Pairing of 4 active protons in the orbits above ²⁰⁸Pb: quasi-spin bounds

Above a frozen core, the model keeps five levels (h9/2, f7/2, i13/2, f5/2, p3/2) at ε = 0, 0.9, 1.6, 2.8, 3.1 MeV, with room for Ω = 5, 4, 7, 3, 2 time-reversed pairs. All 4 protons are paired (seniority 0). With p_j pairs in level j, and S₊ = Σ S_j₊ creating a pair in any state,
H = 1.8 p₂ + 3.2 p₃ + 5.6 p₄ + 6.2 p₅ − G S₊S₋, G = 0.4 MeV.
Bound the lowest energy E in this sector.

Bounds are rounded outwards (lower ones down, upper ones up), and the terms that go into them to the safe side. Gaps come from the printed numbers, unless stated otherwise.

The levels are quasi-spins 5/2, 2, 7/2, 3/2, 1, with S_j₊S_j₋ = p_j(Ω_j − p_j + 1). The Fermi sea p = (2, 0, 0, 0, 0) gives E ≤ 0 − 0.4·(2·4) = −3.2. The total quasi-spin is ≤ 21/2, so its Casimir gives S₊S₋ ≤ 2·20 = 40 and E ≥ 0 − 0.4·40 = −16. The state φ that attains 40 fills each level to 2/21, and has energy (2/21)·58.8 − 16 ≤ −10.40.

Cauchy–Schwarz. With weights w = 0.328, 0.203, 0.301, 0.103, 0.065 of sum 1, S₊S₋ ≤ Σ S_j₊S_j₋/w_j, so H ≥ Σ f_j(p_j) with convex f_j:
f₁ = −(0.4/0.328) p(6 − p), increments −6.10, −3.66, −1.22, 1.22, 3.66
f₂ = 1.8 p − (0.4/0.203) p(5 − p), increments −6.08, −2.14, 1.80, 5.74
f₃ = 3.2 p − (0.4/0.301) p(8 − p), increments −6.10, −3.44, −0.79, 1.87, 4.53, 7.19, 9.84
f₄ = 5.6 p − (0.4/0.103) p(4 − p), increments −6.05, 1.72, 9.48
f₅ = 6.2 p − (0.4/0.065) p(3 − p), increments −6.11, 6.20
The 2 smallest increments end at −6.10 (next: −6.10) and give p = (0, 0, 1, 0, 1), so E ≥ 0 + 0 − 6.103 + 0 − 6.108 ≥ −12.22.

Schur complement. The state φ draws 2 of 21 places without replacement, so its energy variance is (2·19/20)·[255.6/21 − (58.8/21)²] ≤ 8.23. Orthogonal to φ the quasi-spin is ≤ 19/2, so S₊S₋ ≤ 1·19 and H ≥ 0 − 0.4·19 = −7.6. The lower root of (−10.4 − E)(−7.6 − E) = 8.23 gives E ≥ −12.20.

Two-level pieces. Write H as a sum of four pieces, each with one step of the spectrum and a share of G, so that E is at least the sum of their minima. With q pairs above level k, a piece is tridiagonal in q, for two quasi-spins that Perron–Frobenius makes maximal.
k | piece | quasi-spins | q | lowest ≥
1 | 1.8 q − 0.168 S₊S₋ | 5/2, 8 | 0 to 2 | −4.369
2 | 1.4 q − 0.12 S₊S₋ | 9/2, 6 | 0 to 2 | −3.566
3 | 2.4 q − 0.108 S₊S₋ | 8, 5/2 | 0 to 2 | −3.719
4 | 0.6 q − 0.004 S₊S₋ | 19/2, 1 | 0 to 2 | −0.146
Piece 1 has diagonal (−1.344, −1.728, −1.44) and off-diagonal −0.168·(√128, √150). Shifted by 4.369, its pivots are 3.03, 1.45, 0.0027 > 0.
Piece 2 has diagonal (−1.92, −1.12, 0.16) and off-diagonal −0.12·(√192, √198). Shifted by 3.566, its pivots are 1.65, 0.766, 0.0052 > 0.
Piece 3 has diagonal (−3.24, 0.132, 3.936) and off-diagonal −0.108·(√150, √128). Shifted by 3.719, its pivots are 0.479, 0.198, 0.13 > 0.
Summing all four, E ≥ −11.800.

Barta. No off-diagonal element of H is positive, so E is at least the least local energy Hψ/ψ of any ψ > 0. With the amplitude Π x_j^p_j on each placement of the 2 pairs, Hψ/ψ = Σ 2ε_j p_j − G[2 + (Σ p_j/x_j)(Σ (Ω_j − p_j) x_j)]. For x = 1, 0.7719, 0.6556, 0.5211, 0.4956, the five lowest of the 15 fillings p and the highest are
(0, 0, 0, 0, 2): 12.4 − 0.4·(2 + 4.03552·14.2401) ≥ −11.3865
(0, 0, 2, 0, 0): 6.4 − 0.4·(2 + 3.050641·13.9201) ≥ −11.3861
(0, 2, 0, 0, 0): 3.6 − 0.4·(2 + 2.59101·13.6875) ≥ −11.3858
(2, 0, 0, 0, 0): 0 − 0.4·(2 + 2·13.2313) ≥ −11.3851
(0, 0, 0, 1, 1): 11.8 − 0.4·(2 + 3.936774·14.2146) ≥ −11.3839
(1, 0, 0, 0, 1): 6.2 − 0.4·(2 + 3.0177563·13.7357) ≥ −11.1804
So E ≥ −11.3865.

The projected BCS state (S₁₊ + 0.77 S₂₊ + 0.66 S₃₊ + 0.52 S₄₊ + 0.49 S₅₊)²|0⟩/2! has a squared norm of about 64.6, the t² coefficient of (1 + t)⁵ (1 + 0.5929 t)⁴ (1 + 0.4356 t)⁷ (1 + 0.2704 t)³ (1 + 0.2401 t)². It has ⟨p⟩ ≈ 0.830, 0.409, 0.533, 0.144, 0.0853 and, from unrounded values, Σ 2ε_j⟨p_j⟩ ≤ 3.77409 and ⟨S₊S₋⟩ ≥ 37.78096, so E ≤ 3.77409 − 0.4·37.78096 ≤ −11.3382. Barta's least and greatest local energies Hψ/ψ for a converged ψ > 0 (15 components, 20 ms) give −11.3388 ≤ E ≤ −11.3387, with ⟨p⟩ ≈ 0.830, 0.413, 0.527, 0.143, 0.0863. That upper bound is a gain of 8.1387 MeV on the sea, of which this projected state misses 0.0061%.

The column G = 0.4 gives the gap from each lower bound above to −11.3387, as a share of that gain. The other two use their own gains, and retuned, unrounded bounds.
method | G = 0.1 | G = 0.4 | G = 1.6 | time
Casimir | 431% | 57% | 12% | <1 ms
Cauchy–Schwarz | 3.2% | 11% | 7.0% | 40 ms
Schur | 350% | 11% | 0.11% | <1 ms
two-level pieces | 52% | 5.7% | 0.32% | 80 ms
Barta | 11% | 0.59% | 0.027% | 20 ms